Is there a gap in a qutrit chain with the moves 01 ↔ 10, 11 ↔ 20 and 12 ↔ 21?

Each site of an infinite chain has the states |0⟩, |1⟩, |2⟩, and H = Σhᵢ, where hᵢ acts on 2 consecutive sites as 3P₁ + 3P₂ + P₃ + P₄, with orthogonal projectors on
P₁: |01⟩ − 2|10⟩
P₂: 3|11⟩ − 2|20⟩
P₃: |12⟩ − 3|21⟩
P₄: |02⟩
Bound Δ, the infimum of the positive spectrum over all finite defects and domain walls between zero-energy states.

All bounds are rounded outwards (lower ones down, upper ones up). The percentage width comes from the printed bounds, as does the percentage after “at least”, which is rounded down.

The moves conserve the count N(1) + 2N(2). Up to period 3, the repeating patterns on which no term acts are 0 and 2.

Upper bounds. H maps a finite defect in such patterns only to other shapes and positions of it, and any positive level among these is at least Δ (z is the Bloch phase per step, tried at ±1). A search of hundreds of defects for low levels gave these examples:
- …000 1 000… only hops, in steps of 1. On it 5H = 15 − 6z − 6z⁻¹. At z = 1 this is 3/5.
- …222 1 222… only hops, in steps of 1. On it 10H = 10 − 3z − 3z⁻¹. At z = 1 this is 2/5.
- …000 1 222… reaches more than 1000 shapes. Keeping 3, 10, 40, 200, 1000 of them, always adding the narrowest neighbour (widths up to 2, 6, 21, 101, 501), and minimizing ⟨H²⟩/⟨H⟩, which ignores zero modes, gives Δ ≤ 0.733, 0.2186, 0.2184, 0.2184, 0.2184.

On 3 sites, h₁+h₂ splits the strings on which it acts into connected classes:
001 010 100: [[3,−6,0], [−6,15,−6], [0,−6,12]]/5, eigenvalues 0, 9/5, 21/5
002 (and 1 more with this spectrum): 1
011 020 101 110 200: [[174,−90,−78,0,0], [−90,125,0,0,0], [−78,0,195,−78,0], [0,0,−78,291,−90], [0,0,0,−90,60]]/65, eigenvalues 0.317, 0.652, 2.32, 4.11, …
012 021 102: [[7,−3,−12], [−3,19,0], [−12,0,34]]/10, characteristic polynomial 25x³ − 150x² + 216x − 37, eigenvalues 0.197, 1.94, 3.86
111 120 201 210: [[540,−180,−180,0], [−180,133,0,−39], [−180,0,198,−156], [0,−39,−156,429]]/130, eigenvalues 0.00552, 1.09, 3.61, 5.29
112 121 202 211 220: [[283,−39,−180,0,0], [−39,130,0,−39,0], [−180,0,250,0,0], [0,−39,0,387,−180], [0,0,0,−180,120]]/130, eigenvalues 0.199, 0.568, 1.07, 3.46, …
122 212 221: [[1,−3,0], [−3,10,−3], [0,−3,9]]/10, eigenvalues 0, 7/10, 13/10

A short certificate, checked exactly, is M = 0.28{h₁,h₂} + 0.43{h₂,h₃} + 0.29{h₃,h₄} + 0.4{h₁,h₃} + 0.6{h₂,h₄} + {h₁,h₄} + ΣᵢΣ_P aᵢ(P) g(P) Pᵢ ≥ 0, where h = Σg(P) P:
projector | g | a₁, a₂, a₃, a₄ | g − Σa
P₁ | 3 | 0.6, 1.08, 1.05, 0.17 | 0.1
P₂ | 3 | 0.5, 1.03, 0.95, 0.42 | 0.1
P₃ | 1 | 0.05, 0.3, 0.45, 0.1 | 0.1
P₄ | 1 | 0.01, 0.37, 0.34, 0.18 | 0.1
The anticommutators have total weight 1 at each distance up to 3, as in H², and farther terms commute and have products ≥ 0. So the translates of M add up to at most H² − 0.1H, and Δ ≥ 0.1.

Lower bounds. Let εₘ be the least nonzero level of m consecutive terms with open ends. Terms more than 1 apart commute, so their products are ≥ 0, and ‖h‖ ≤ 3. Squaring the block and adding its translates, as Knabe did, then gives Δ ≥ (mεₘ − 3)/(m − 1), which no length below makes positive. More flexibly, a semidefinite program makes Σᵢⱼhᵢhⱼ/(m − |i − j|) − γΣhᵢ/m + Y⊗1 − 1⊗Y ≥ 0 on the block, where Y acts on the excited states of m − 1 terms, within each class of strings that they connect. Over all translates Y cancels and only distant products are missing, so H² ≥ γH and Δ ≥ γ.
m | largest matrix | εₘ ≥ | in the class of | unknowns in Y | γ | seconds
2 | 5 | 0.00551 | 111 | 4 | fails (≈ −1.9) | 0.03
3 | 12 | 0.1661 | 1112 | 54 | 0.0841 | 0.08
4 | 30 | 0.1987 | 01222 | 371 | 0.204 | 0.3
5 | 76 | 0.1987 | 012222 | 2625 | 0.2130 | 7
6 | 196 | 0.1987 | 0122222 | – | not run | 0.2

What mattered at m = 4. Each version of that inequality is limited by a worst block state (uncertified), whose products at distance 0, 1, … add up to about the best γ, in units of its energy. With Y = 0 it has 38, 53, 8, 1% of its energy on successive terms, whereas Y forces equal shares.
version | % of its energy in the leading parts of h | products by distance | γ
Y = 0 | P₁: 62, P₂: 38, P₄: <1, the rest: <1 | 2.986, −3.671, 0.283, 0.010 | none
no products beyond distance 1 | P₂: 37, P₁: 32, P₄: 26, P₃: 5 | 2.386, −2.789 | none
full | P₄: 70, P₁: 21, P₃: 9, the rest: <1 | 1.428, −1.274, 0.047, 0.004 | 0.204

So 0.2130 ≤ Δ ≤ 0.2184, a width of 2.5% of the upper bound. The level ε₆ ≤ 0.1988, with 29, 71, <1, ≈0, ≈0, ≈0% of its energy on successive terms, lies at least 6.6% below Δ: the ends put it inside the bulk gap.